An electron around a charged core in a spherical shell with a Neumann wall: local-energy bounds

In effective atomic units, H = −½∇² − 1/r acts in the 3D continuum region 1 < r < 4, with ψ = 0 at r = 1 and ∂ψ/∂r = 0 at r = 4. Bound E, the lowest level with ℓ = 0, from both sides. Levels are counted within that sector.

Bounds, including intermediate ones, are rounded outwards (lower ones down, upper ones up). Gaps and shortfalls come from the printed numbers.

Since −1/r ≥ −1, and the lowest level without it is at least 0.03964, E ≥ −0.9604.

Put r = 1 + 3x and write the radial function as f(x)/r. On 0 < x < 1,
  Hf = [−(1 + 3x)f″ − 18f]/(18 + 54x).
The boundary conditions are f(0) = 0 and f′(1) = (3/4)f(1). If f > 0 inside, E lies between the extremes of the local energy e = Hf/f (Barta). For e to stay finite, f needs f″(0) = 0.

For f = a₀ + a₁x + a₂x² + a₃x³ that means a₀ = 0, a₂ = 0 and 3a₀ − a₁ − 5a₂ − 9a₃ = 0, so f = 9x − x³ = x(9 − x²). Then e = (−26 + 3x + 3x²)/(27 + 81x − 3x² − 9x³), which is least at x = 0 and greatest at x = 1, so −26/27 ≤ E ≤ −5/24.

Degree 4 allows:
  f = x(7 − 8x² + 5x³) = 7x − 8x³ + 5x⁴,
  f′ = 7 − 24x² + 20x³,
  f″ = −48x + 60x²,
  (18 + 54x)·Hf = −78x + 84x² − 36x³ − 90x⁴,
  e = (−13 + 14x − 6x² − 15x³)/(21 + 63x − 24x² − 57x³ + 45x⁴).
Expand both polynomials in x^j(1 − x)^(4 − j):
j | numerator | denominator | ratio
0 | −13 | 21 | −0.619
1 | −38 | 147 | −0.259
2 | −42 | 291 | −0.144
3 | −37 | 168 | −0.220
4 | −20 | 48 | −0.417
The denominators are positive, so f has no other zero and e is a weighted mean of the ratios. Rows 0 and 2, rounded outwards, prove −0.620 ≤ E ≤ −0.144.

Degree 7 does better:
  f = x(13 − 27x² + 50x³ − 48x⁴ + 26x⁵ − 6x⁶) = 13x − 27x³ + 50x⁴ − 48x⁵ + 26x⁶ − 6x⁷,
  f′ = 13 − 81x² + 200x³ − 240x⁴ + 156x⁵ − 42x⁶,
  f″ = −162x + 600x² − 960x³ + 780x⁴ − 252x⁵,
  (18 + 54x)·Hf = −72x − 114x² − 354x³ + 1200x⁴ − 1224x⁵ + 288x⁶ + 108x⁷,
  e = (−12 − 19x − 59x² + 200x³ − 204x⁴ + 48x⁵ + 18x⁶)/(39 + 117x − 81x² − 93x³ + 306x⁴ − 354x⁵ + 216x⁶ − 54x⁷).
Expand both polynomials in x^j(1 − x)^(7 − j):
j | numerator | denominator | ratio
0 | −12 | 39 | −0.3077
1 | −103 | 390 | −0.2641
2 | −425 | 1440 | −0.2951
3 | −800 | 2622 | −0.3051
4 | −794 | 2829 | −0.2807
5 | −491 | 1770 | −0.2774
6 | −191 | 624 | −0.3061
7 | −28 | 96 | −0.2917
Rows 0 and 1 prove −0.3077 ≤ E ≤ −0.2641. Subdivision sharpens that to −0.3077 ≤ E ≤ −0.2860, with e least at x = 0.

The next level in the sector is Δ ≈ 1.00 higher. Polynomials fitted to flatten e about a numerical solution's energy, checked exactly, give:
degree | lower | upper | gap/Δ | seconds
5 | −0.37 | −0.23 | 0.14 | 0.006
7 | −0.2967 | −0.2870 | 0.0097 | 0.01
9 | −0.29203 | −0.29117 | 8.6e-4 | 0.01
11 | −0.291635 | −0.291549 | 8.6e-5 | 0.02
14 | −0.2915924 | −0.2915894 | 3.0e-6 | 0.02
17 | −0.29159097 | −0.29159086 | 1.1e-7 | 0.03

At E ≈ −0.2916 the eigenfunction's series begins x − 2.13x³ + 4.5x⁴ − 6.75x⁵, and f/13 begins x − 2.08x³ + 3.85x⁴ − 3.69x⁵. The printed f of degree 7 has ⟨r⟩ ≈ 3.117, against 3.119 for the eigenfunction (both uncertified). Its bounds are 0.022 Δ apart, while its mean energy is only 3.4e-6 Δ above E (from unrounded values). The comparison bound falls short of the best upper bound by 0.67 Δ (potential's minimum).

Local-energy bounds on the lowest level at four values of ℓ:
ℓ | lower | upper
0 | −0.2916 | −0.2915
1 | −0.1739 | −0.1738
2 | 0.0416 | 0.0417
3 | 0.3364 | 0.3365
So E lies below every level of ℓ = 1, 2 and 3.